Choosing moments to bound the energy of the anion of 4-vinylpyridine in the Hubbard model

The neutral parent is C₇H₇N, with the SMILES C=Cc1ccncc1. Its eight heavy atoms, numbered in that order, have one π orbital each, and the eight bonds are 1–2–…–8 and 3–8. The Hamiltonian is H = −t Σ hᵢⱼ + Σ εᵢnᵢ + U Σ nᵢ↑nᵢ↓, where hᵢⱼ = Σσ (c†ᵢσ cⱼσ + h.c.) hops along a bond. Here t = 1 and U = 4, so energies are in units of t. The site energy εᵢ is −0.5 on nitrogen 6, and 0 elsewhere.

E₀ is the lowest energy of this finite lattice model with nine π electrons. Which of 10 families of constraints raise a lower bound on it most cheaply?

Bounds are rounded outwards (lower ones down, upper ones up), and in the table of candidates, shares between 1.5% and 2% are rounded down. Unless stated otherwise, gaps and percentages come from the printed numbers.

The Hückel levels are −2.2017, −1.5525, −1, −0.7336, 0.5814, 1, 1.3067 and 2.0997, so nine free electrons leave an open shell, with one in the orbital at 0.5814, at a total of −10.39. With the interaction, the best determinant found gives E₀ ≤ −1.11751, and a Lanczos vector of spin 1/2 over 3920 determinants gives E₀ ≤ −2.28704. Their difference, 1.16953, serves as the correlation energy.

A ground state chosen with total Sᶻ = ½ makes the matrix ⟨A†B⟩ positive semidefinite for A, B in any list of operators, and has ⟨A†(Σnᵢ − 9)⟩ = ⟨A†(Sᶻ − ½)⟩ = 0, so the least ⟨H⟩ under these conditions is a lower bound. The first list has 1, cᵢσ, nᵢ, nᵢ↑nᵢ↓, cᵢ↑cᵢ↓, the spins Sᵢ and their adjoints. Averaging over the symmetry (4↔8, 5↔7) leaves 246 unknown moments, and the bound is −6.39258. No state has the optimal moments found. They make atom 5 empty, single and double with probabilities p₀ = 0.000, p₁ = 1.000 and p₂ = 0.000, for which Cauchy–Schwarz limits √(⟨h₄₅⟩² + ⟨h₅₆⟩²) to √(8p₁)(√p₀ + √p₂) = 0.00, yet they have √(1.488² + 1.106²) = 1.85.

At atom 3 the equations of motion are
  [c₃↑, H] = −c₂↑ − c₄↑ − c₈↑ + 4n₃↓c₃↑,
  [n₃↓c₃↑, H] = 4n₃↓c₃↑ − (n₃↓c₂↑ − S⁻₃c₂↓ + c†₂↓c₃↑c₃↓) − (n₃↓c₄↑ − S⁻₃c₄↓ + c†₄↓c₃↑c₃↓) − (n₃↓c₈↑ − S⁻₃c₈↓ + c†₈↓c₃↑c₃↓).
They suggest some of these 10 candidates, each taken together with adjoints, spin-rotated images and i ↔ j:
- Hubbard operators: nᵢ↓cᵢ↑ on the 8 atoms
- bond hops: c†ᵢσ cⱼσ′ on the 8 bonds
- spin-dressed electrons: Sᶻᵢcⱼ↑ + S⁻ᵢcⱼ↓ on the 8 bonds
- pair-dressed holes: c†ⱼ↓cᵢ↑cᵢ↓ on the 8 bonds
- spin-3/2 operators: S⁺ᵢcⱼ↓ on the 8 bonds
- electron triples: cᵢ↑cᵢ↓cⱼ↑ on the 8 bonds
- distant spin dressings: Sᶻᵢcₖ↑ + S⁻ᵢcₖ↓ on the 9 pairs i, k two bonds apart
- distant hops: c†ᵢσ cₖσ′ on the 9 pairs i, k two bonds apart
- two-site density matrices: ρ ⪰ 0 on the 8 bonds
- three-site density matrices: ρ ⪰ 0 on the 9 connected triples

Each round tries every candidate left. The table gives the share of the remaining gap that it closes, and in brackets the moments that it adds. Of those that close at least 2% and a third of the round's largest share, the best per added moment is kept. A row ends when its family is kept. We stop after six rounds. Figures for sets whose bounds aren't printed use unrounded values.

candidate | round 1 | round 2 | round 3 | round 4 | round 5 | round 6
Hubbard operators | 78% (104) | 69% (74)
bond hops | 75% (389) | 60% (369) | 4% (369) | 1.9% (323) | 1% (245) | 0.1% (245)
spin-dressed electrons | <0.1% (262) | 38% (232) | 47% (336)
pair-dressed holes | 45% (228) | 24% (208) | 9% (312) | 15% (492) | 15% (358)
spin-3/2 operators | <0.1% (373) | 9% (348) | 6% (452) | 13% (534) | 9% (436) | 7% (588)
electron triples | 0% (174) | 7% (154) | 0% (154) | <0.1% (142) | 0.5% (78) | 1% (78)
distant spin dressings | 0% (293) | 14% (293) | 17% (364) | 20% (620) | 15% (550) | 19% (720)
distant hops | <0.1% (431) | 8% (431) | 0% (411) | 1% (363) | 0% (345) | 0% (345)
two-site density matrices | 43% (30)
three-site density matrices | 79% (914) | 63% (884) | 39% (852) | 34% (722)

round | added | moments | largest block | seconds for the kept set | E₀ ≥ | gap/correlation energy
1 | two-site density matrices | 276 | 17 | 0.09 | −4.63822 | 201%
2 | Hubbard operators | 350 | 17 | 0.1 | −3.01798 | 62%
3 | spin-dressed electrons | 686 | 22 | 0.3 | −2.67803 | 33%
4 | three-site density matrices | 1408 | 22 | 1.7 | −2.54483 | 22%
5 | pair-dressed holes | 1766 | 32 | 2.3 | −2.50729 | 19%
6 | distant spin dressings | 2486 | 42 | 5.3 | −2.46448 | 15%

The spin-dressed electrons work together with the two-site density matrices: they raise the bound by under 0.001 in round 1, but by 0.888 in round 2. Once the Hubbard operators are in, the gain from three-site density matrices falls from 1.490 to 0.287. Leaving one family out of the final set multiplies its gap by 1.00 (two-site density matrices), 1.94 (Hubbard operators), 1.61 (spin-dressed electrons), 1.42 (three-site density matrices), 1.23 (pair-dressed holes) and 1.24 (distant spin dressings).

Here are some uncertified moments of the optima found, beside the symmetry-averaged trial state's. Some spin correlations are left out.

moment | round 1 | round 2 | round 6 | trial state
⟨n₁⟩ | 1.342 | 1.050 | 1.082 | 1.091
⟨n₂⟩ | 1.308 | 1.081 | 1.107 | 1.119
⟨n₃⟩ | 1.068 | 1.158 | 1.148 | 1.159
⟨n₄⟩ | 1.048 | 1.113 | 1.117 | 1.107
⟨n₅⟩ | 1.025 | 1.123 | 1.098 | 1.082
⟨n₆⟩ | 1.136 | 1.238 | 1.231 | 1.253
⟨n₁↑n₁↓⟩ | 0.356 | 0.097 | 0.129 | 0.137
⟨n₂↑n₂↓⟩ | 0.336 | 0.161 | 0.185 | 0.198
⟨n₃↑n₃↓⟩ | 0.116 | 0.231 | 0.230 | 0.242
⟨n₄↑n₄↓⟩ | 0.097 | 0.168 | 0.185 | 0.188
⟨n₅↑n₅↓⟩ | 0.094 | 0.190 | 0.179 | 0.176
⟨n₆↑n₆↓⟩ | 0.181 | 0.283 | 0.278 | 0.298
⟨h₁₂⟩ | 1.065 | 1.195 | 1.162 | 1.162
⟨h₂₃⟩ | 1.000 | 1.003 | 0.927 | 0.951
⟨h₃₄⟩ | 1.181 | 0.917 | 0.878 | 0.809
⟨h₄₅⟩ | 1.283 | 1.095 | 1.113 | 1.237
⟨h₅₆⟩ | 1.282 | 1.063 | 0.991 | 0.933
⟨S₁·S₂⟩ | – | – | −0.396 | −0.383
⟨S₂·S₃⟩ | – | – | −0.192 | −0.196
⟨S₃·S₄⟩ | – | – | −0.159 | −0.120
⟨S₄·S₅⟩ | – | – | −0.316 | −0.372
⟨S₅·S₆⟩ | – | – | −0.217 | −0.179

With the multipliers checked in interval arithmetic, the families kept give −2.46448 ≤ E₀ ≤ −2.28704. For other values of U, here is the bracket with the first list and Hubbard operators, and the share of it that one more family closes.

U | 1 | 2 | 8 | 16
E₀ ≤ | −8.004 | −5.871 | 3.233 | 12.234
E₀ ≥ | −8.137 | −6.279 | 1.938 | 10.750
bond hops | 12% | 15% | 3% | 2%
spin-dressed electrons | 61% | 60% | 53% | 55%
pair-dressed holes | 25% | 17% | 5% | 3%
spin-3/2 operators | 9% | 6% | 2% | 1%
electron triples | 0% | 0% | 0% | 0%
distant spin dressings | 30% | 25% | 26% | 27%
distant hops | 0% | 0% | 0% | 0%
two-site density matrices | 15% | 13% | 35% | 59%
three-site density matrices | 39% | 44% | 64% | 79%